# Completing a square for each off-diagonal term: one C–O σ bond and two lone pairs of methyl hypochlorite

Methyl hypochlorite (CH₃ClO, SMILES COCl). Its heavy atoms lie in the xy plane. Bond lengths in Å: C–O 1.40. We keep 6 electrons in 4 localized RHF/cc-pVDZ orbitals, and freeze the other 28. Filled in the mean field: 1 = pz(O), 2 = p(Cl), 3 = σ(C–O). Empty: 4 = σ*(C–O). Only the repulsion integrals that round to at least 20 millihartree in size are kept, and the mean field of the others is included in h.

H = Σ h_pq E_pq + ½ Σ (pq|rs) (E_pq E_rs − δ_qr E_ps), where E_pq = a†_p↑ a_q↑ + a†_p↓ a_q↓. It is defined by these rounded integrals, in units of 5 millihartree, with h_pq = h_qp and (pq|rs) = (qp|rs) = (rs|pq). Any others are zero.
h11 = −629, h22 = −418, h33 = −733, h44 = −442, h23 = −8, h34 = 95
(11|11) = 156, (11|22) = 55, (11|33) = 132, (11|44) = 109, (22|22) = 107, (22|33) = 52, (22|44) = 47, (33|33) = 170, (33|44) = 138, (44|44) = 131
(13|13) = 13, (14|14) = 5, (34|34) = 34
(11|34) = −34, (22|34) = −5, (33|34) = −23, (44|34) = −5
(13|14) = −6

Proved bounds are rounded outwards, the gaps between them come from the printed numbers, and a number after “at most” is rounded up. Means, estimates and other approximate numbers below are rounded one at a time, so a list of them can miss its exact total in the last digit, and one that shows as zero may just be small. The bounds and gains that are used to compare choices come from unrounded coefficients, so a proof with rounded ones can differ from them. Choices that are combined are tuned again together, so their gains do not simply add.

The aim is to bound the lowest energy E with three up and three down electrons from below, by using the Cauchy–Schwarz inequality to trade every term that moves electrons for terms that only count them.

## A trial state

H is small enough to diagonalize numerically, so we use the ground state and its energy to choose a short trial state, allowing up to nine configurations and 30 determinants in all. For an upper bound, mix these configurations, where |2220⟩ means a†_1↑ a†_1↓ a†_2↑ a†_2↓ a†_3↑ a†_3↓ acting on the vacuum, and so on:
φ1 = |2220⟩
φ2 = |2202⟩
The determinant |2220⟩ has the energy −2·629 − 2·418 − 2·733 + 156 + 107 + 170 + 4·55 + 4·132 + 4·52 − 2·13 = −2197. By the Slater–Condon rules, the lower triangle of ⟨φi|H + 2197|φj⟩ is
φ1: 0
φ2: 34, 447
Take ψ = 50 φ1 − 4 φ2. Then ⟨ψ|H + 2197|ψ⟩ = −6448 and ⟨ψ|ψ⟩ = 2516, so E ≤ −2197 − 6448/2516 ≤ −2199.56.

## The terms to pay for

Write a1 = a_1↑ and b1 = a_1↓, x1 = a1†a1 and y1 = b1†b1 for their occupations, x1′ = 1 − x1, and so on. Let D be the part of H that is diagonal in these occupations. The ground state can be taken even or odd under reversing all spins. Then a term and its mirror image have the same mean, so we add their coefficients, and we average over each determinant and its mirror image. Measured from −2197, D has the values
|2220⟩ 0, |↑22↓⟩ 115, |2↑2↓⟩ 157, |22↑↓⟩ 211, |0222⟩ 299, |↑↓22⟩ 302, |↑2↓2⟩ 342, |2↑↓2⟩ 366, |2202⟩ 447, |2022⟩ 458

The amplitude of a single hop can depend on the other occupations. Wherever the hop can act, we can rewrite it by using x + x′ = 1 and the fixed numbers of electrons: the x′ add up to 1 and the y′ add up to 1. We choose the form whose pieces will be cheapest, which usually means factors that are rarely 1 in ψ:
a3†a2: −16 becomes −16 y1′ − 16 y2′ − 16 y3′ − 16 y4′
a4†a3: 190 − 56 x1 − 68 y1 − 10 x2 − 10 y2 − 46 y3 − 10 y4 becomes 58 y1′ + 36 y3′

The rest of H is then Σ t (X + X†), with these terms.

| term | X | t | 2t ⟨X⟩ in ψ |
| --- | --- | --- | --- |
| 1 | a1†b3†b1a3 | 13 | 0.00 |
| 2 | a1†b4†b1a3 | −12 | 0.00 |
| 3 | a1†b4†b1a4 | 5 | 0.00 |
| 4 | a3†b3†b1a1 | 13 | 0.00 |
| 5 | a3†b4†b1a1 | −12 | 0.00 |
| 6 | a3†b4†b3a4 | 34 | 0.00 |
| 7 | a4†b4†b1a1 | 5 | 0.00 |
| 8 | a4†b4†b3a3 | 34 | −5.41 |
| 9 | y1′a3†a2 | −16 | 0.00 |
| 10 | y2′a3†a2 | −16 | 0.00 |
| 11 | y3′a3†a2 | −16 | 0.00 |
| 12 | y4′a3†a2 | −16 | 0.00 |
| 13 | y1′a4†a3 | 58 | 0.00 |
| 14 | y3′a4†a3 | 36 | 0.00 |

## Choosing how to factor each term

If X = ±A†B, and α and β are positive with αβ ≥ t², then
α A†A + β B†B + t (X + X†) = (αA ± tB)†(αA ± tB)/α + (β − t²/α) B†B ≥ 0.
So the term can be traded for −α A†A − β B†B, which is diagonal. In a state where these two have the means p and q, the best ratio is α/β = q/p, and the trade costs 2|t| √(pq). We want the factoring with the smallest pq, among those with at most two fermion operators in each factor. To estimate p and q, use ψ, adding 0.001 to the probability of every determinant, without normalizing again, so that none is free.

Term 6, a3†b4†b3a4:
(b4a3)†(b3a4): ⟨x3y4⟩ ≈ 0.009 and ⟨x4y3⟩ ≈ 0.009, which costs about 0.61
−(b3†a3)†(b4†a4): ⟨x3y3′⟩ ≈ 0.003 and ⟨x4y4′⟩ ≈ 0.003, which costs about 0.20
(a4†a3)†(b4†b3): ⟨x3x4′⟩ ≈ 0.9976 and ⟨y3y4′⟩ ≈ 0.9976, which costs about 67.84
(b3†b4)†(a3†a4): ⟨y3′y4⟩ ≈ 0.01036 and ⟨x3′x4⟩ ≈ 0.01036, which costs about 0.70
−(a4†b4)†(a3†b3): ⟨x4′y4⟩ ≈ 0.003 and ⟨x3′y3⟩ ≈ 0.003, which costs about 0.20
(a4†b3†)†(a3†b4†): ⟨x4′y3′⟩ ≈ 0.001 and ⟨x3′y4′⟩ ≈ 0.001, which costs about 0.07
Take (a4†b3†)†(a3†b4†).

Term 8, a4†b4†b3a3:
(b4a4)†(b3a3): ⟨x4y4⟩ ≈ 0.01536 and ⟨x3y3⟩ ≈ 1.00264, which costs about 8.44
−(b3†a4)†(b4†a3): ⟨x4y3′⟩ ≈ 0.00936 and ⟨x3y4′⟩ ≈ 0.99664, which costs about 6.57
(a3†a4)†(b4†b3): ⟨x3′x4⟩ ≈ 0.01036 and ⟨y3y4′⟩ ≈ 0.99764, which costs about 6.91
(b3†b4)†(a4†a3): ⟨y3′y4⟩ ≈ 0.01036 and ⟨x3x4′⟩ ≈ 0.99764, which costs about 6.91
−(a3†b4)†(a4†b3): ⟨x3′y4⟩ ≈ 0.00936 and ⟨x4′y3⟩ ≈ 0.99664, which costs about 6.57
(a3†b3†)†(a4†b4†): ⟨x3′y3′⟩ ≈ 0.00736 and ⟨x4′y4′⟩ ≈ 0.99464, which costs about 5.82
Take (a3†b3†)†(a4†b4†).

Term 13, y1′a4†a3:
(b1†a4)†(b1†a3): ⟨x4y1′⟩ ≈ 0.003 and ⟨x3y1′⟩ ≈ 0.003, which costs about 0.35
−(a3†b1†)†(a4†b1†): ⟨x3′y1′⟩ ≈ 0.001 and ⟨x4′y1′⟩ ≈ 0.001, which costs about 0.12
(y1′)†(a4†a3): ⟨y1′⟩ ≈ 0.004 and ⟨x3x4′⟩ ≈ 0.998, which costs about 7.33
(a3†a4)†(y1′): ⟨x3′x4⟩ ≈ 0.0104 and ⟨y1′⟩ ≈ 0.0040, which costs about 0.75
Take −(a3†b1†)†(a4†b1†).

Term 14, y3′a4†a3:
(b3†a4)†(b3†a3): ⟨x4y3′⟩ ≈ 0.0094 and ⟨x3y3′⟩ ≈ 0.0030, which costs about 0.38
−(a3†b3†)†(a4†b3†): ⟨x3′y3′⟩ ≈ 0.0074 and ⟨x4′y3′⟩ ≈ 0.0010, which costs about 0.20
(y3′)†(a4†a3): ⟨y3′⟩ ≈ 0.01036 and ⟨x3x4′⟩ ≈ 0.99764, which costs about 7.32
(a3†a4)†(y3′): ⟨x3′x4⟩ ≈ 0.0104 and ⟨y3′⟩ ≈ 0.0104, which costs about 0.75
Take −(a3†b3†)†(a4†b3†).

## Balancing the squares

Factor the other terms by the same rule. The bound will be the lowest value of what is left of D, so no determinant may be lowered too far. Each proof is tuned with a small margin for rounding and a slight preference for small α and β, which can lower its bound a little. With the ratios that suit ψ, |2220⟩ would be left at about −3.1. Shifting the ratios numerically, to make the lowest value as high as possible, gives these.

| term | t | X | α A†A | β B†B | slack in ψ |
| --- | --- | --- | --- | --- | --- |
| 1 | 13 | (a3†b1†)†(a1†b3†) | 13 x3′y1′ | 13 x1′y3′ | 0.00 |
| 2 | −12 | (a3†b1†)†(a1†b4†) | 12 x3′y1′ | 12 x1′y4′ | 0.00 |
| 3 | 5 | (a4†b1†)†(a1†b4†) | 5 x4′y1′ | 5 x1′y4′ | 0.00 |
| 4 | 13 | (a1†b1†)†(a3†b3†) | 49.5 x1′y1′ | 3.42 x3′y3′ | 0.02 |
| 5 | −12 | (a1†b1†)†(a3†b4†) | 5.93 x1′y1′ | 24.3 x3′y4′ | 0.00 |
| 6 | 34 | (a4†b3†)†(a3†b4†) | 34 x4′y3′ | 34 x3′y4′ | 0.00 |
| 7 | 5 | (a1†b1†)†(a4†b4†) | 245 x1′y1′ | 0.11 x4′y4′ | 0.11 |
| 8 | 34 | (a3†b3†)†(a4†b4†) | 438 x3′y3′ | 2.64 x4′y4′ | 0.00 |
| 9 | −16 | −(a2†b1†)†(a3†b1†) | 16 x2′y1′ | 16 x3′y1′ | 0.00 |
| 10 | −16 | −(a2†b2†)†(a3†b2†) | 16 x2′y2′ | 16 x3′y2′ | 0.00 |
| 11 | −16 | −(a2†b3†)†(a3†b3†) | 123 x2′y3′ | 2.09 x3′y3′ | 0.01 |
| 12 | −16 | −(a2†b4†)†(a3†b4†) | 16 x2′y4′ | 16 x3′y4′ | 0.00 |
| 13 | 58 | −(a3†b1†)†(a4†b1†) | 58 x3′y1′ | 58 x4′y1′ | 0.00 |
| 14 | 36 | −(a3†b3†)†(a4†b3†) | 4.67 x3′y3′ | 278 x4′y3′ | 0.03 |

What is left of D is
|2220⟩ −2.75, |↑22↓⟩ 75, |2↑2↓⟩ 149, |22↑↓⟩ 17.85, |0222⟩ −1.43, |↑↓22⟩ 294, |↑2↓2⟩ 286, |2↑↓2⟩ 296.5, |2202⟩ −1.18, |2022⟩ 442
Its lowest value gives E ≥ −2197 − 2.75 = −2199.75. That is at most 0.19 below the upper bound. The slacks in the table account for 0.17, and determinants that are left above the lowest for 0.01. Rounding accounts for the remaining 0.01.

## Looking for better squares

No ratios can do much better with these squares, because they can't rule out a mixture of determinants with about these probabilities, each including its mirror image, in which the terms lower the energy by as much as the squares allow:
|2220⟩ 0.994, |22↑↓⟩ 0.00014, |0222⟩ 0.00041, |2↑↓2⟩ 0.0000055, |2202⟩ 0.0059
These are rounded, and any under 0.000001 are left out, so they may not add up to exactly 1.

A new square can help only if it rules that mixture out.
- Another factoring can help only if its pq is smaller for the mixture.
- Putting 1 = a†a + aa† between A† and B, for any spin orbital, gives factors with one more fermion operator, which lower fewer determinants.
- A square of two products lets its term lower the energy, whatever its sign in ψ. If the term doesn't really lower the energy, add a third product that cancels the other two on ψ. Its cross terms change other terms' coefficients.

For each term, we scan all the other factorings, and all the ways to insert 1 just once in its present factoring, to find which cost least for the mixture. We also scan the terms' factors for a third product that cancels well. The candidates are the most promising few of each kind, judged by their costs and by the terms' signs in ψ.

With the best unrounded ratios, the squares so far give about −2199.72. Here are the candidates that the scan picks, with costs from the unrounded probabilities, and each with the rise from that when all the ratios are balanced again (computed, not proved).
1. Factor some of term 1 as −(b1†a1)†(b3†a3). Its cost for the mixture goes from 0.00 to 0.00. Rise: 0.00.
2. Factor some of term 2 as −(a3†b4)†(a1†b1). Its cost for the mixture goes from 0.00 to 0.00. Rise: 0.00.
3. Square a1†b1† + a3†b3† + 0.08 a4†b4† for term 4. That term's full cost for the mixture is 0.04, and it contributes 0.00 in ψ. Rise: 0.07.
We add them in turn, largest rise first, and keep up to four that each gain more than 0.03 plus 6% of the gap to the upper bound, both alone and on top of those already kept. If together they close less than 15% of that gap, we keep none.
Take candidate 3, for a bound of about −2199.65.

We scan again, and try two candidates, but none raises the bound by as much as 0.01 (computed, not proved).

## The improved proof

With |A|² = A†A, subtract
51|a1†b1† + a3†b3† + 0.08 a4†b4†|², which takes 51 x1′y1′ + 51 x3′y3′ + 0.3264 x4′y4′ from D
That leaves t = −38 for term 4, t = 0.92 for term 7 and t = 29.92 for term 8.

| term | t | X | α A†A | β B†B | slack in ψ |
| --- | --- | --- | --- | --- | --- |
| 1 | 13 | (a3†b1†)†(a1†b3†) | 13 x3′y1′ | 13 x1′y3′ | 0.00 |
| 2 | −12 | (a3†b1†)†(a1†b4†) | 12 x3′y1′ | 12 x1′y4′ | 0.00 |
| 3 | 5 | (a4†b1†)†(a1†b4†) | 5 x4′y1′ | 5 x1′y4′ | 0.00 |
| 4 | −38 | (a1†b1†)†(a3†b3†) | 184 x1′y1′ | 7.85 x3′y3′ | 0.05 |
| 5 | −12 | (a1†b1†)†(a3†b4†) | 7.5 x1′y1′ | 19.2 x3′y4′ | 0.00 |
| 6 | 34 | (a4†b3†)†(a3†b4†) | 34 x4′y3′ | 34 x3′y4′ | 0.00 |
| 7 | 0.92 | (a1†b1†)†(a4†b4†) | 57 x1′y1′ | 0.02 x4′y4′ | 0.02 |
| 8 | 29.92 | (a3†b3†)†(a4†b4†) | 382 x3′y3′ | 2.35 x4′y4′ | 0.01 |
| 9 | −16 | −(a2†b1†)†(a3†b1†) | 16 x2′y1′ | 16 x3′y1′ | 0.00 |
| 10 | −16 | −(a2†b2†)†(a3†b2†) | 16 x2′y2′ | 16 x3′y2′ | 0.00 |
| 11 | −16 | −(a2†b3†)†(a3†b3†) | 124 x2′y3′ | 2.07 x3′y3′ | 0.01 |
| 12 | −16 | −(a2†b4†)†(a3†b4†) | 16 x2′y4′ | 16 x3′y4′ | 0.00 |
| 13 | 58 | −(a3†b1†)†(a4†b1†) | 58 x3′y1′ | 58 x4′y1′ | 0.00 |
| 14 | 36 | −(a3†b3†)†(a4†b3†) | 4.63 x3′y3′ | 280 x4′y3′ | 0.03 |

What is left of D is
|2220⟩ −2.6964, |↑22↓⟩ 75, |2↑2↓⟩ 149, |22↑↓⟩ 19.4, |0222⟩ −0.5, |↑↓22⟩ 294, |↑2↓2⟩ 286, |2↑↓2⟩ 296, |2202⟩ −0.55, |2022⟩ 442
Its lowest value gives E ≥ −2197 − 2.6964 = −2199.6964. That is at most 0.14 below the upper bound. The slacks in the table account for 0.12, the squares of three products for 0.00, and determinants that are left above the lowest for 0.01. Rounding accounts for the remaining 0.01.

## Result

So, rounding outwards, −2199.70 ≤ E ≤ −2199.56 is proved for this Hamiltonian. The window is 0.14 wide (about 0.70 millihartree), against the 2.56 by which the upper bound lies below the lowest determinant. Diagonalizing in floating point gives E ≈ −2199.64, which isn't part of the proof.

# The same method for one C–O σ bond and two lone pairs of methyl hypochlorite with its C–O bond stretched to 1.95 Å

Methyl hypochlorite (CH₃ClO, SMILES COCl), with its C–O bond stretched from 1.40 to 1.95 Å. Its heavy atoms lie in the xy plane. We keep 6 electrons in 4 localized RHF/cc-pVDZ orbitals, and freeze the other 28. Filled in the mean field: 1 = pz(O), 2 = p(Cl), 3 = σ(C–O). Empty: 4 = σ*(C–O). Only the repulsion integrals that round to at least 30 millihartree in size are kept, and the mean field of the others is included in h.

H = Σ h_pq E_pq + ½ Σ (pq|rs) (E_pq E_rs − δ_qr E_ps), where E_pq = a†_p↑ a_q↑ + a†_p↓ a_q↓. It is defined by these rounded integrals, in units of 5 millihartree, with h_pq = h_qp and (pq|rs) = (qp|rs) = (rs|pq). Any others are zero.
h11 = −599, h22 = −410, h33 = −587, h44 = −403, h23 = −12, h34 = 114
(11|11) = 156, (11|22) = 55, (11|33) = 119, (11|44) = 87, (22|22) = 106, (22|33) = 51, (22|44) = 43, (33|33) = 130, (33|44) = 103, (44|44) = 112
(13|13) = 8, (34|34) = 32
(11|34) = −38, (22|34) = −7, (33|34) = −24

The aim is to bound the lowest energy E with three up and three down electrons from below, by using the Cauchy–Schwarz inequality to trade every term that moves electrons for terms that only count them.

## A trial state

H is small enough to diagonalize numerically, so we use the ground state and its energy to choose a short trial state, allowing up to nine configurations and 30 determinants in all. For an upper bound, mix these configurations, where |22↑↓⟩ means a†_1↑ a†_1↓ a†_2↑ a†_2↓ a†_3↑ a†_4↓ acting on the vacuum, and so on:
φ1 = |2220⟩
φ2 = |2202⟩
φ3 = |22↑↓⟩ − |22↓↑⟩
The determinant |2220⟩ has the energy −2·599 − 2·410 − 2·587 + 156 + 106 + 130 + 4·55 + 4·119 + 4·51 − 2·8 = −1916. By the Slater–Condon rules, the lower triangle of ⟨φi|H + 1916|φj⟩ is
φ1: 0
φ2: 32, 206
φ3: 0, 48, 234
Take ψ = 50 φ1 − 8 φ2 + 2 φ3. Then ⟨ψ|H + 1916|ψ⟩ = −13016 and ⟨ψ|ψ⟩ = 2572, so E ≤ −1916 − 13016/2572 ≤ −1921.06.

## The terms to pay for

The ground state can be taken even or odd under reversing all spins. Then a term and its mirror image have the same mean, so we add their coefficients, and we average over each determinant and its mirror image. Measured from −1916, D has the values
|2220⟩ 0, |↑22↓⟩ 47, |2↑2↓⟩ 80, |22↑↓⟩ 85, |↑↓22⟩ 164, |↑2↓2⟩ 173, |2↑↓2⟩ 182, |0222⟩ 188, |2202⟩ 206, |2022⟩ 292

The amplitude of a single hop can depend on the other occupations. Wherever the hop can act, we can rewrite it by using x + x′ = 1 and the fixed numbers of electrons: the x′ add up to 1 and the y′ add up to 1. We choose the form whose pieces will be cheapest, which usually means factors that are rarely 1 in ψ:
a3†a2: −24 becomes −24 y1′ − 24 y2′ − 24 y3′ − 24 y4′
a4†a3: 228 − 76 x1 − 76 y1 − 14 x2 − 14 y2 − 48 y3 becomes 76 y1′ + 14 y2′ + 48 y3′

The rest of H is then Σ t (X + X†), with these terms.

| term | X | t | 2t ⟨X⟩ in ψ |
| --- | --- | --- | --- |
| 1 | a1†b3†b1a3 | 8 | 0.00 |
| 2 | a3†b3†b1a1 | 8 | 0.00 |
| 3 | a3†b4†b3a4 | 32 | 0.10 |
| 4 | a4†b4†b3a3 | 32 | −9.95 |
| 5 | y1′a3†a2 | −24 | 0.00 |
| 6 | y2′a3†a2 | −24 | 0.00 |
| 7 | y3′a3†a2 | −24 | 0.00 |
| 8 | y4′a3†a2 | −24 | 0.00 |
| 9 | y1′a4†a3 | 76 | 0.00 |
| 10 | y2′a4†a3 | 14 | 0.00 |
| 11 | y3′a4†a3 | 48 | −0.60 |

## Choosing how to factor each term

Term 3, a3†b4†b3a4:
(b4a3)†(b3a4): ⟨x3y4⟩ ≈ 0.0106 and ⟨x4y3⟩ ≈ 0.0106, which costs about 0.68
−(b3†a3)†(b4†a4): ⟨x3y3′⟩ ≈ 0.0046 and ⟨x4y4′⟩ ≈ 0.0046, which costs about 0.29
(a4†a3)†(b4†b3): ⟨x3x4′⟩ ≈ 0.97756 and ⟨y3y4′⟩ ≈ 0.97756, which costs about 62.56
(b3†b4)†(a3†a4): ⟨y3′y4⟩ ≈ 0.0304 and ⟨x3′x4⟩ ≈ 0.0304, which costs about 1.95
−(a4†b4)†(a3†b3): ⟨x4′y4⟩ ≈ 0.0046 and ⟨x3′y3⟩ ≈ 0.0046, which costs about 0.29
(a4†b3†)†(a3†b4†): ⟨x4′y3′⟩ ≈ 0.00256 and ⟨x3′y4′⟩ ≈ 0.00256, which costs about 0.16
Take (a4†b3†)†(a3†b4†).

Term 4, a4†b4†b3a3:
(b4a4)†(b3a3): ⟨x4y4⟩ ≈ 0.0339 and ⟨x3y3⟩ ≈ 0.9810, which costs about 11.67
−(b3†a4)†(b4†a3): ⟨x4y3′⟩ ≈ 0.02788 and ⟨x3y4′⟩ ≈ 0.97501, which costs about 10.55
(a3†a4)†(b4†b3): ⟨x3′x4⟩ ≈ 0.03044 and ⟨y3y4′⟩ ≈ 0.97756, which costs about 11.04
(b3†b4)†(a4†a3): ⟨y3′y4⟩ ≈ 0.03044 and ⟨x3x4′⟩ ≈ 0.97756, which costs about 11.04
−(a3†b4)†(a4†b3): ⟨x3′y4⟩ ≈ 0.02788 and ⟨x4′y3⟩ ≈ 0.97501, which costs about 10.55
(a3†b3†)†(a4†b4†): ⟨x3′y3′⟩ ≈ 0.0259 and ⟨x4′y4′⟩ ≈ 0.9730, which costs about 10.16
Take (a3†b3†)†(a4†b4†).

Term 9, y1′a4†a3:
(b1†a4)†(b1†a3): ⟨x4y1′⟩ ≈ 0.003 and ⟨x3y1′⟩ ≈ 0.003, which costs about 0.46
−(a3†b1†)†(a4†b1†): ⟨x3′y1′⟩ ≈ 0.001 and ⟨x4′y1′⟩ ≈ 0.001, which costs about 0.15
(y1′)†(a4†a3): ⟨y1′⟩ ≈ 0.00400 and ⟨x3x4′⟩ ≈ 0.97756, which costs about 9.50
(a3†a4)†(y1′): ⟨x3′x4⟩ ≈ 0.0304 and ⟨y1′⟩ ≈ 0.0040, which costs about 1.68
Take −(a3†b1†)†(a4†b1†).

Term 11, y3′a4†a3:
(b3†a4)†(b3†a3): ⟨x4y3′⟩ ≈ 0.02788 and ⟨x3y3′⟩ ≈ 0.00456, which costs about 1.08
−(a3†b3†)†(a4†b3†): ⟨x3′y3′⟩ ≈ 0.02588 and ⟨x4′y3′⟩ ≈ 0.00256, which costs about 0.78
(y3′)†(a4†a3): ⟨y3′⟩ ≈ 0.03044 and ⟨x3x4′⟩ ≈ 0.97756, which costs about 16.56
(a3†a4)†(y3′): ⟨x3′x4⟩ ≈ 0.0304 and ⟨y3′⟩ ≈ 0.0304, which costs about 2.92
Take −(a3†b3†)†(a4†b3†).

## Balancing the squares

Factor the other terms by the same rule. With the ratios that suit ψ, |22↑↓⟩ would be left at about −30.9. Shifting the ratios numerically, to make the lowest value as high as possible, gives these.

| term | t | X | α A†A | β B†B | slack in ψ |
| --- | --- | --- | --- | --- | --- |
| 1 | 8 | (a3†b1†)†(a1†b3†) | 8 x3′y1′ | 8 x1′y3′ | 0.00 |
| 2 | 8 | (a1†b1†)†(a3†b3†) | 133 x1′y1′ | 0.49 x3′y3′ | 0.01 |
| 3 | 32 | (a4†b3†)†(a3†b4†) | 32 x4′y3′ | 32 x3′y4′ | 0.20 |
| 4 | 32 | (a3†b3†)†(a4†b4†) | 188 x3′y3′ | 5.45 x4′y4′ | 0.02 |
| 5 | −24 | −(a2†b1†)†(a3†b1†) | 24 x2′y1′ | 24 x3′y1′ | 0.00 |
| 6 | −24 | −(a2†b2†)†(a3†b2†) | 28.2 x2′y2′ | 20.43 x3′y2′ | 0.00 |
| 7 | −24 | −(a2†b3†)†(a3†b3†) | 340 x2′y3′ | 1.7 x3′y3′ | 0.04 |
| 8 | −24 | −(a2†b4†)†(a3†b4†) | 155 x2′y4′ | 3.72 x3′y4′ | 0.01 |
| 9 | 76 | −(a3†b1†)†(a4†b1†) | 76 x3′y1′ | 76 x4′y1′ | 0.00 |
| 10 | 14 | −(a3†b2†)†(a4†b2†) | 13.07 x3′y2′ | 15 x4′y2′ | 0.00 |
| 11 | 48 | −(a3†b3†)†(a4†b3†) | 20.58 x3′y3′ | 112 x4′y3′ | 0.09 |

What is left of D is
|2220⟩ −5.45, |↑22↓⟩ 9, |2↑2↓⟩ −5, |22↑↓⟩ −4.86, |↑↓22⟩ 152, |↑2↓2⟩ 115, |2↑↓2⟩ −4.75, |0222⟩ 55, |2202⟩ −4.77, |2022⟩ 263.8
Its lowest value gives E ≥ −1916 − 5.45 = −1921.45. That is at most 0.39 below the upper bound. The slacks in the table account for 0.37, and determinants that are left above the lowest for 0.02.

## Looking for better squares

No ratios can do much better with these squares, because they can't rule out a mixture of determinants with about these probabilities, each including its mirror image, in which the terms lower the energy by as much as the squares allow:
|2220⟩ 0.962, |2↑2↓⟩ 0.00023, |22↑↓⟩ 0.0099, |2↑↓2⟩ 0.00025, |0222⟩ 0.000047, |2202⟩ 0.028
These are rounded, and any under 0.000001 are left out, so they may not add up to exactly 1.

With the best unrounded ratios, the squares so far give about −1921.41. Here are the candidates that the scan picks, with costs from the unrounded probabilities, and each with the rise from that when all the ratios are balanced again (computed, not proved).
1. Factor some of term 1 as −(b1†a1)†(b3†a3). Its cost for the mixture goes from 0.00 to 0.00. Rise: 0.00.
2. Square a4†b3† + a3†b4† − 0.5 a3†b3† for term 3. That term's full cost for the mixture is 0.32, and it contributes 0.10 in ψ. Rise: 0.26.
3. Factor some of term 10 as (b2†a4)†(b2†a3). Its cost for the mixture goes from 0.00 to 0.00. Rise: 0.00.
Take candidate 2, for a bound of about −1921.15.

We scan again, and try two candidates, but none raises the bound by as much as 0.01 (computed, not proved).

## The improved proof

With |A|² = A†A, subtract
32|a4†b3† + a3†b4† − 0.5 a3†b3†|², which takes 32 x4′y3′ + 32 x3′y4′ + 8 x3′y3′ from D
That leaves t = 0 for term 3 and t = 16 for term 11.

| term | t | X | α A†A | β B†B | slack in ψ |
| --- | --- | --- | --- | --- | --- |
| 1 | 8 | (a3†b1†)†(a1†b3†) | 8 x3′y1′ | 8 x1′y3′ | 0.00 |
| 2 | 8 | (a1†b1†)†(a3†b3†) | 127 x1′y1′ | 0.51 x3′y3′ | 0.01 |
| 4 | 32 | (a3†b3†)†(a4†b4†) | 197 x3′y3′ | 5.2 x4′y4′ | 0.00 |
| 5 | −24 | −(a2†b1†)†(a3†b1†) | 24 x2′y1′ | 24 x3′y1′ | 0.00 |
| 6 | −24 | −(a2†b2†)†(a3†b2†) | 27 x2′y2′ | 21.34 x3′y2′ | 0.00 |
| 7 | −24 | −(a2†b3†)†(a3†b3†) | 339 x2′y3′ | 1.7 x3′y3′ | 0.04 |
| 8 | −24 | −(a2†b4†)†(a3†b4†) | 57.8 x2′y4′ | 9.97 x3′y4′ | 0.02 |
| 9 | 76 | −(a3†b1†)†(a4†b1†) | 76 x3′y1′ | 76 x4′y1′ | 0.00 |
| 10 | 14 | −(a3†b2†)†(a4†b2†) | 12.49 x3′y2′ | 15.7 x4′y2′ | 0.00 |
| 11 | 16 | −(a3†b3†)†(a4†b3†) | 2.44 x3′y3′ | 105 x4′y3′ | 0.02 |

What is left of D is
|2220⟩ −5.2, |↑22↓⟩ 9, |2↑2↓⟩ 43.25, |22↑↓⟩ −4.485, |↑↓22⟩ 152, |↑2↓2⟩ 115, |2↑↓2⟩ −4.415, |0222⟩ 61, |2202⟩ −3.65, |2022⟩ 265
Its lowest value gives E ≥ −1916 − 5.2 = −1921.2. That is at most 0.14 below the upper bound. The slacks in the table account for 0.09, the squares of three products for 0.00, and determinants that are left above the lowest for 0.04. Rounding accounts for the remaining 0.01.

## Result

So −1921.20 ≤ E ≤ −1921.06 is proved for this Hamiltonian. The window is 0.14 wide (about 0.70 millihartree), against the 5.06 by which the upper bound lies below the lowest determinant. Diagonalizing in floating point gives E ≈ −1921.13, which isn't part of the proof.

# The same method for one C–O σ bond and two lone pairs of methyl hypochlorite with its C–O bond stretched to 3.40 Å

Methyl hypochlorite (CH₃ClO, SMILES COCl), with its C–O bond stretched from 1.40 to 3.40 Å. Its heavy atoms lie in the xy plane. We keep 6 electrons in 4 localized RHF/cc-pVDZ orbitals, and freeze the other 28. Filled in the mean field: 1 = pz(O), 2 = p(Cl), 3 = σ(C–O). Empty: 4 = σ*(C–O). Only the repulsion integrals that round to at least 40 millihartree in size are kept, and the mean field of the others is included in h.

H = Σ h_pq E_pq + ½ Σ (pq|rs) (E_pq E_rs − δ_qr E_ps), where E_pq = a†_p↑ a_q↑ + a†_p↓ a_q↓. It is defined by these rounded integrals, in units of 5 millihartree, with h_pq = h_qp and (pq|rs) = (qp|rs) = (rs|pq). Any others are zero.
h11 = −586, h22 = −390, h33 = −517, h44 = −295, h23 = −16, h24 = −14, h34 = 129
(11|11) = 156, (11|22) = 55, (11|33) = 117, (11|44) = 54, (22|22) = 99, (22|33) = 50, (22|44) = 37, (33|33) = 111, (33|44) = 64, (44|44) = 95
(34|34) = 28
(11|34) = −40, (22|24) = 14, (22|34) = −9, (33|34) = −30, (44|24) = −12, (44|34) = 15

The aim is to bound the lowest energy E with three up and three down electrons from below, by using the Cauchy–Schwarz inequality to trade every term that moves electrons for terms that only count them.

## A trial state

H is small enough to diagonalize numerically, so we use the ground state and its energy to choose a short trial state, allowing up to nine configurations and 30 determinants in all. For an upper bound, mix these configurations, where |22↑↓⟩ means a†_1↑ a†_1↓ a†_2↑ a†_2↓ a†_3↑ a†_4↓ acting on the vacuum, and so on:
φ1 = |2220⟩
φ2 = |2202⟩
φ3 = |22↑↓⟩ − |22↓↑⟩
φ4 = |2↑↓2⟩ − |2↓↑2⟩
φ5 = |2↑2↓⟩ − |2↓2↑⟩
φ6 = |2022⟩
The determinant |2220⟩ has the energy −2·586 − 2·390 − 2·517 + 156 + 99 + 111 + 4·55 + 4·117 + 4·50 = −1732. By the Slater–Condon rules, the lower triangle of ⟨φi|H + 1732|φj⟩ is
φ1: 0
φ2: 28, 124
φ3: 2, 92, 102
φ4: 0, −32, 24, 196
φ5: 0, 0, 32, −50, 62
φ6: 0, 0, 0, −32, −52, 182
Take ψ = 50 φ1 − 31 φ2 + 27 φ3 − 13 φ4 − 20 φ5 − 7 φ6. Then ⟨ψ|H + 1732|ψ⟩ = −98628 and ⟨ψ|ψ⟩ = 6106, so E ≤ −1732 − 98628/6106 ≤ −1748.15.

## The terms to pay for

The ground state can be taken even or odd under reversing all spins. Then a term and its mirror image have the same mean, so we add their coefficients, and we average over each determinant and its mirror image. Measured from −1732, D has the values
|2220⟩ 0, |↑22↓⟩ 19, |22↑↓⟩ 23, |2↑2↓⟩ 31, |2↑↓2⟩ 98, |↑↓22⟩ 109, |2202⟩ 124, |↑2↓2⟩ 136, |0222⟩ 181, |2022⟩ 182

The amplitude of a single hop can depend on the other occupations. Wherever the hop can act, we can rewrite it by using x + x′ = 1 and the fixed numbers of electrons: the x′ add up to 1 and the y′ add up to 1. We choose the form whose pieces will be cheapest, which usually means factors that are rarely 1 in ψ:
a3†a2: −32 becomes −32 y1′ − 32 y2′ − 32 y3′ − 32 y4′
a4†a2: −28 + 28 y2 − 24 y4 becomes −24 y1′ − 52 y2′ − 24 y3′
a4†a3: 258 − 80 x1 − 80 y1 − 18 x2 − 18 y2 − 60 y3 + 30 y4 becomes 112 y1′ + 50 y2′ + 92 y3′ + 2 y4′

The rest of H is then Σ t (X + X†), with these terms.

| term | X | t | 2t ⟨X⟩ in ψ |
| --- | --- | --- | --- |
| 1 | a3†b4†b3a4 | 28 | 6.69 |
| 2 | a4†b4†b3a3 | 28 | −14.22 |
| 3 | y1′a3†a2 | −32 | 0.00 |
| 4 | y2′a3†a2 | −32 | −0.95 |
| 5 | y3′a3†a2 | −32 | −4.22 |
| 6 | y4′a3†a2 | −32 | −5.66 |
| 7 | y1′a4†a2 | −24 | 0.00 |
| 8 | y2′a4†a2 | −52 | −2.38 |
| 9 | y3′a4†a2 | −24 | −2.76 |
| 10 | y1′a4†a3 | 112 | 0.00 |
| 11 | y2′a4†a3 | 50 | −4.26 |
| 12 | y3′a4†a3 | 92 | −25.22 |
| 13 | y4′a4†a3 | 2 | 0.88 |

## Choosing how to factor each term

Term 2, a4†b4†b3a3:
(b4a4)†(b3a3): ⟨x4y4⟩ ≈ 0.230 and ⟨x3y3⟩ ≈ 0.557, which costs about 20.04
−(b3†a4)†(b4†a3): ⟨x4y3′⟩ ≈ 0.188 and ⟨x3y4′⟩ ≈ 0.478, which costs about 16.79
(a3†a4)†(b4†b3): ⟨x3′x4⟩ ≈ 0.3085 and ⟨y3y4′⟩ ≈ 0.5983, which costs about 24.06
(b3†b4)†(a4†a3): ⟨y3′y4⟩ ≈ 0.3085 and ⟨x3x4′⟩ ≈ 0.5983, which costs about 24.06
−(a3†b4)†(a4†b3): ⟨x3′y4⟩ ≈ 0.188 and ⟨x4′y3⟩ ≈ 0.478, which costs about 16.79
(a3†b3†)†(a4†b4†): ⟨x3′y3′⟩ ≈ 0.1584 and ⟨x4′y4′⟩ ≈ 0.4104, which costs about 14.28
Take (a3†b3†)†(a4†b4†).

Term 6, y4′a3†a2:
(b4†a3)†(b4†a2): ⟨x3y4′⟩ ≈ 0.478 and ⟨x2y4′⟩ ≈ 0.532, which costs about 32.27
−(a2†b4†)†(a3†b4†): ⟨x2′y4′⟩ ≈ 0.0665 and ⟨x3′y4′⟩ ≈ 0.1204, which costs about 5.73
(y4′)†(a3†a2): ⟨y4′⟩ ≈ 0.59833 and ⟨x2x3′⟩ ≈ 0.30845, which costs about 27.49
(a2†a3)†(y4′): ⟨x2′x3⟩ ≈ 0.1052 and ⟨y4′⟩ ≈ 0.5983, which costs about 16.06
Take −(a2†b4†)†(a3†b4†).

Term 8, y2′a4†a2:
(b2†a4)†(b2†a2): ⟨x4y2′⟩ ≈ 0.0387 and ⟨x2y2′⟩ ≈ 0.0962, which costs about 6.35
−(a2†b2†)†(a4†b2†): ⟨x2′y2′⟩ ≈ 0.009 and ⟨x4′y2′⟩ ≈ 0.067, which costs about 2.55
(y2′)†(a4†a2): ⟨y2′⟩ ≈ 0.1052 and ⟨x2x4′⟩ ≈ 0.5983, which costs about 26.09
(a2†a4)†(y2′): ⟨x2′x4⟩ ≈ 0.1052 and ⟨y2′⟩ ≈ 0.1052, which costs about 10.94
Take −(a2†b2†)†(a4†b2†).

Term 12, y3′a4†a3:
(b3†a4)†(b3†a3): ⟨x4y3′⟩ ≈ 0.18806 and ⟨x3y3′⟩ ≈ 0.15007, which costs about 30.91
−(a3†b3†)†(a4†b3†): ⟨x3′y3′⟩ ≈ 0.1584 and ⟨x4′y3′⟩ ≈ 0.1204, which costs about 25.41
(y3′)†(a4†a3): ⟨y3′⟩ ≈ 0.3085 and ⟨x3x4′⟩ ≈ 0.5983, which costs about 79.05
(a3†a4)†(y3′): ⟨x3′x4⟩ ≈ 0.3085 and ⟨y3′⟩ ≈ 0.3085, which costs about 56.76
Take −(a3†b3†)†(a4†b3†).

## Balancing the squares

Factor the other terms by the same rule. With the ratios that suit ψ, |22↑↓⟩ would be left at about −77.4. Shifting the ratios numerically, to make the lowest value as high as possible, gives these.

| term | t | X | α A†A | β B†B | slack in ψ |
| --- | --- | --- | --- | --- | --- |
| 1 | 28 | (a4†b3†)†(a3†b4†) | 28 x4′y3′ | 28 x3′y4′ | 13.37 |
| 2 | 28 | (a3†b3†)†(a4†b4†) | 19.6 x3′y3′ | 40 x4′y4′ | 5.25 |
| 3 | −32 | −(a2†b1†)†(a3†b1†) | 32 x2′y1′ | 32 x3′y1′ | 0.00 |
| 4 | −32 | −(a2†b2†)†(a3†b2†) | 68.2 x2′y2′ | 15.02 x3′y2′ | 0.01 |
| 5 | −32 | −(a2†b3†)†(a3†b3†) | 93.3 x2′y3′ | 10.98 x3′y3′ | 0.09 |
| 6 | −32 | −(a2†b4†)†(a3†b4†) | 98 x2′y4′ | 10.45 x3′y4′ | 2.01 |
| 7 | −24 | −(a2†b1†)†(a4†b1†) | 25.7 x2′y1′ | 22.42 x4′y1′ | 0.00 |
| 8 | −52 | −(a2†b2†)†(a4†b2†) | 157 x2′y2′ | 17.23 x4′y2′ | 0.00 |
| 9 | −24 | −(a2†b3†)†(a4†b3†) | 104 x2′y3′ | 5.54 x4′y3′ | 0.78 |
| 10 | 112 | −(a3†b1†)†(a4†b1†) | 120 x3′y1′ | 104.54 x4′y1′ | 0.00 |
| 11 | 50 | −(a3†b2†)†(a4†b2†) | 71 x3′y2′ | 35.22 x4′y2′ | 0.01 |
| 12 | 92 | −(a3†b3†)†(a4†b3†) | 137 x3′y3′ | 61.79 x4′y3′ | 3.72 |
| 13 | 2 | −(a3†b4†)†(a4†b4†) | 0.96 x3′y4′ | 4.2 x4′y4′ | 2.72 |

What is left of D is
|2220⟩ −44.2, |↑22↓⟩ −44.48, |22↑↓⟩ −44.37, |2↑2↓⟩ −44.225, |2↑↓2⟩ −43.66, |↑↓22⟩ 80.15, |2202⟩ −43.58, |↑2↓2⟩ 60, |0222⟩ 181, |2022⟩ −43.2
Its lowest value gives E ≥ −1732 − 44.48 = −1776.48. That is at most 28.33 below the upper bound. The slacks in the table account for 27.96, and determinants that are left above the lowest for 0.37.

## Looking for better squares

No ratios can do much better with these squares, because they can't rule out a mixture of determinants with about these probabilities, each including its mirror image, in which the terms lower the energy by as much as the squares allow:
|2220⟩ 0.073, |22↑↓⟩ 0.668, |2↑2↓⟩ 0.071, |2↑↓2⟩ 0.035, |2202⟩ 0.149, |2022⟩ 0.0038
These are rounded, and any under 0.000001 are left out, so they may not add up to exactly 1.

With the best unrounded ratios, the squares so far give about −1776.19. Here are the candidates that the scan picks, with costs from the unrounded probabilities, and each with the rise from that when all the ratios are balanced again (computed, not proved).
1. Square a4†b3† + a3†b4† − 1.7 a3†b3† for term 1. That term's full cost for the mixture is 18.69, and it contributes 6.69 in ψ. Rise: 24.90.
2. Square a3†b3† + a4†b4† + 0.7 a3†b4† for term 2. That term's full cost for the mixture is 5.86, and it contributes −14.22 in ψ. Rise: 0.00.
3. Factor some of term 3 as (b1†a3)†(b1†a2). Its cost for the mixture goes from 0.00 to 0.00. Rise: 0.00.
4. Factor some of term 7 as (b1†a4)†(b1†a2). Its cost for the mixture goes from 0.00 to 0.00. Rise: 0.00.
5. Square a3†b3† − a4†b3† + 0.31 a2†b3† for term 12. That term's full cost for the mixture is 41.06, and it contributes −25.22 in ψ. Rise: 0.00.
Take candidate 1, for a bound of about −1751.29.

We scan again, and try five candidates, but none raises the bound by as much as 0.01 (computed, not proved).

## The improved proof

With |A|² = A†A, subtract
27.1|a4†b3† + a3†b4† − 1.7 a3†b3†|², which takes 27.1 x4′y3′ + 27.1 x3′y4′ + 78.319 x3′y3′ from D
That leaves t = 0.9 for term 1 and t = −0.14 for term 12.

| term | t | X | α A†A | β B†B | slack in ψ |
| --- | --- | --- | --- | --- | --- |
| 1 | 0.9 | (a4†b3†)†(a3†b4†) | 0.9 x4′y3′ | 0.9 x3′y4′ | 0.43 |
| 2 | 28 | (a3†b3†)†(a4†b4†) | 45.4 x3′y3′ | 17.27 x4′y4′ | 0.00 |
| 3 | −32 | −(a2†b1†)†(a3†b1†) | 32 x2′y1′ | 32 x3′y1′ | 0.00 |
| 4 | −32 | −(a2†b2†)†(a3†b2†) | 51.8 x2′y2′ | 19.77 x3′y2′ | 0.01 |
| 5 | −32 | −(a2†b3†)†(a3†b3†) | 53.8 x2′y3′ | 19.04 x3′y3′ | 0.26 |
| 6 | −32 | −(a2†b4†)†(a3†b4†) | 54.3 x2′y4′ | 18.86 x3′y4′ | 0.15 |
| 7 | −24 | −(a2†b1†)†(a4†b1†) | 42.4 x2′y1′ | 13.59 x4′y1′ | 0.00 |
| 8 | −52 | −(a2†b2†)†(a4†b2†) | 149 x2′y2′ | 18.15 x4′y2′ | 0.00 |
| 9 | −24 | −(a2†b3†)†(a4†b3†) | 72.1 x2′y3′ | 7.99 x4′y3′ | 0.19 |
| 10 | 112 | −(a3†b1†)†(a4†b1†) | 198 x3′y1′ | 63.36 x4′y1′ | 0.00 |
| 11 | 50 | −(a3†b2†)†(a4†b2†) | 88.5 x3′y2′ | 28.25 x4′y2′ | 0.04 |
| 12 | −0.14 | −(a3†b3†)†(a4†b3†) | 0.25 x3′y3′ | 0.08 x4′y3′ | 0.09 |
| 13 | 2 | −(a3†b4†)†(a4†b4†) | 1.83 x3′y4′ | 2.19 x4′y4′ | 2.00 |

What is left of D is
|2220⟩ −19.46, |↑22↓⟩ −19.475, |22↑↓⟩ −19.38, |2↑2↓⟩ −19.35, |2↑↓2⟩ −19.085, |↑↓22⟩ 71.8, |2202⟩ −19.009, |↑2↓2⟩ 21, |0222⟩ 181, |2022⟩ −18.8
Its lowest value gives E ≥ −1732 − 19.475 = −1751.475. That is at most 3.33 below the upper bound. The slacks in the table account for 3.17, the squares of three products for 0.01, and determinants that are left above the lowest for 0.15.

## Result

So, rounding outwards, −1751.48 ≤ E ≤ −1748.15 is proved for this Hamiltonian. The window is 3.33 wide (about 17 millihartree), against the 16.15 by which the upper bound lies below the lowest determinant. Diagonalizing in floating point gives E ≈ −1748.17, which isn't part of the proof.